Ground-state bootstrap of coupled anharmonic modes

On the whole of ℝ², with ħ = 1, H = ½(p_x² + p_y²) + V and
  V = 2x² + 0.5x⁴ + 0.5y² + y⁴ − 0.1x²y² + 0.25xy².
Bound the ground energy E₀ on both sides.

Bounds, including derived ones, are rounded outwards (lower ones down, upper ones up). Widths and growth factors come from the printed numbers, and keep two significant digits.

The ground state is invariant under y → −y. The partial derivatives of V are
  V_x = 2x³ − 0.2xy² + 0.25y² + 4x
  V_y = −0.2x²y + 4y³ + 0.5xy + y
Stationarity, ⟨[H, O]⟩ = 0, gives
  O = xp_x: ⟨p_x²⟩ = 2⟨x⁴⟩ − 0.2⟨x²y²⟩ + 0.25⟨xy²⟩ + 4⟨x²⟩
  O = yp_y: ⟨p_y²⟩ = −0.2⟨x²y²⟩ + 4⟨y⁴⟩ + 0.5⟨xy²⟩ + ⟨y²⟩
  O = p_x: 2⟨x³⟩ − 0.2⟨xy²⟩ + 0.25⟨y²⟩ + 4⟨x⟩ = 0
So E₀ = ⟨ε⟩, with ε = 1.5x⁴ − 0.3x²y² + 3y⁴ + 0.625xy² + 4x² + y².

Every state has ⟨O†O⟩ ≥ 0, and the ground state also has ⟨O†[H, O]⟩ ≥ 0, as O cannot lower its energy. For O = ∂_x + W, with a polynomial W, these are ⟨P⟩ ≥ 0 and ⟨N⟩ ≥ 0, where
  P = xV_x + W² − W_x, N = ½V_xx − 2WV_x + 0.5|∇W|², and likewise in the other variables.

From below:
  O = ∂_x + 2.1x + 0.1y²: P₁ = 2x⁴ − 0.2x²y² + 0.01y⁴ + 0.67xy² + 8.41x² − 2.1
  O = ∂_y + 1.5y: P₂ = −0.2x²y² + 4y⁴ + 0.5xy² + 3.25y² − 1.5
  ε − 0.5P₁ − 0.5P₂ = 0.5x⁴ − 0.1x²y² + 0.995y⁴ + 0.04xy² − 0.205x² − 0.625y² + 1.8
This equals 1.66 + Σ vᵀGv, where the positive pivots of G's Gaussian elimination show that it is a sum of squares:
  v = (y², x², 1), G = [0.995, −0.075, −0.3175; −0.075, 0.5, −0.1025; −0.3175, −0.1025, 0.14], pivots ≈ 1.0, 0.49, 0.0064
  v = (xy, y), G = [0.05, 0.02; 0.02, 0.01], pivots ≈ 0.050, 0.0020
Hence E₀ ≥ 1.66.

From above:
  O = ∂_x + 2.3x: N₃ = −9.2x⁴ + 0.92x²y² − 1.15xy² − 15.4x² − 0.1y² + 4.645
  O = ∂_y + 2.5y: N₄ = x²y² − 20y⁴ − 2.5xy² − 0.1x² + y² + 0.25x + 3.625
  −ε − 0.24N₃ − 0.22N₄ − 0.01V_x = 0.708x⁴ − 0.1408x²y² + 1.4y⁴ − 0.02x³ + 0.203xy² − 0.282x² − 1.1985y² − 0.095x − 1.9123
This equals −2.23 + vᵀGv:
  v = (y², x², x, 1), G = [1.4, −0.0704, 0.1015, −0.59925; −0.0704, 0.708, −0.01, −0.15; 0.1015, −0.01, 0.018, −0.0475; −0.59925, −0.15, −0.0475, 0.3177], pivots ≈ 1.4, 0.70, 0.011, 0.012
Hence E₀ ≤ 2.23.

Give weight 1 to x and y and weight 2 to each momentum. Both conditions, for all O up to a total weight, and stationarity, for products of two such O, form a semidefinite program in the moments. Its least and greatest ⟨H⟩ bound E₀, and its duals are checked exactly. The width between the bounds is relative to the zero-point energy, E₀ − min V ≈ 1.88.

constraints | free moments | lower | upper | width | seconds
⟨V⟩ with position moments only | 8 | −0.0001 | none | — | 0.02
weight 2, without ⟨O†[H, O]⟩ ≥ 0 | 7 | 1.67 | none | — | 0.03
weight 2 (8 operators) | 10 | 1.67 | 2.21 | 0.29 | 0.05
weight 3 (16 operators) | 20 | 1.8756 | 1.894 | 0.0098 | 0.1
weight 4 (30 operators) | 30 | 1.8768820 | 1.87709 | 1.1×10⁻⁴ | 0.2
weight 5 (50 operators) | 48 | 1.87688651 | 1.87688670 | 1.0×10⁻⁷ | 0.6

Trial states give E₀ ≤ 1.87715 (Hartree product) and E₀ ≤ 1.87688653 (44 oscillator states a variable). The bootstrap's upper bound passes the first at weight 4.

With constraints left out at weight 4, each bound's distance from the opposite end of the best interval, [1.87688651, 1.87688653], grows by the factor in brackets:

restriction | lower | upper
momenta appear in no product | 1.8730 (×860) | 2.21 (×1600)
no product of two momenta | 1.876849 (×8.3) | 1.87709 (×1.0)
no O above weight 2 mixes variables | 1.876845 (×9.2) | 1.87771 (×4.0)
⟨O†[H, O]⟩ ≥ 0 only to weight 3, stationarity kept | 1.8756 (×280) | 1.894 (×84)
no O of weight 4 acts on x | 1.876795 (×20) | 1.8802 (×16)

The same constraints bound other means. The further columns are uncertified.

mean of | certified at weight 4 | a loose optimum at weight 2, without ⟨O†[H, O]⟩ ≥ 0 | Hartree product state
x | [−0.01250, −0.01247] | −0.015 | −0.012
x² | [0.21928, 0.21930] | 0.24 | 0.22
y² | [0.25824, 0.25863] | 0.33 | 0.26
x²y² | [0.05693, 0.05704] | 0.079 | 0.057
x⁴ | [0.13938, 0.13943] | 0.057 | 0.14
p_x² | [1.14326, 1.14331] | 1.05 | 1.14

The covariance of x² and y² is in [0.00021, 0.00042], so they are correlated. The variance of y is at least 0.258, so the dipole sum rule makes its polarizability at least 4 × 0.258² ≥ 0.266. The harmonic approximation min V + ½Σω, with min V ≈ 0 and ω ≈ 1, 2, gives 1.5, which is provably too low.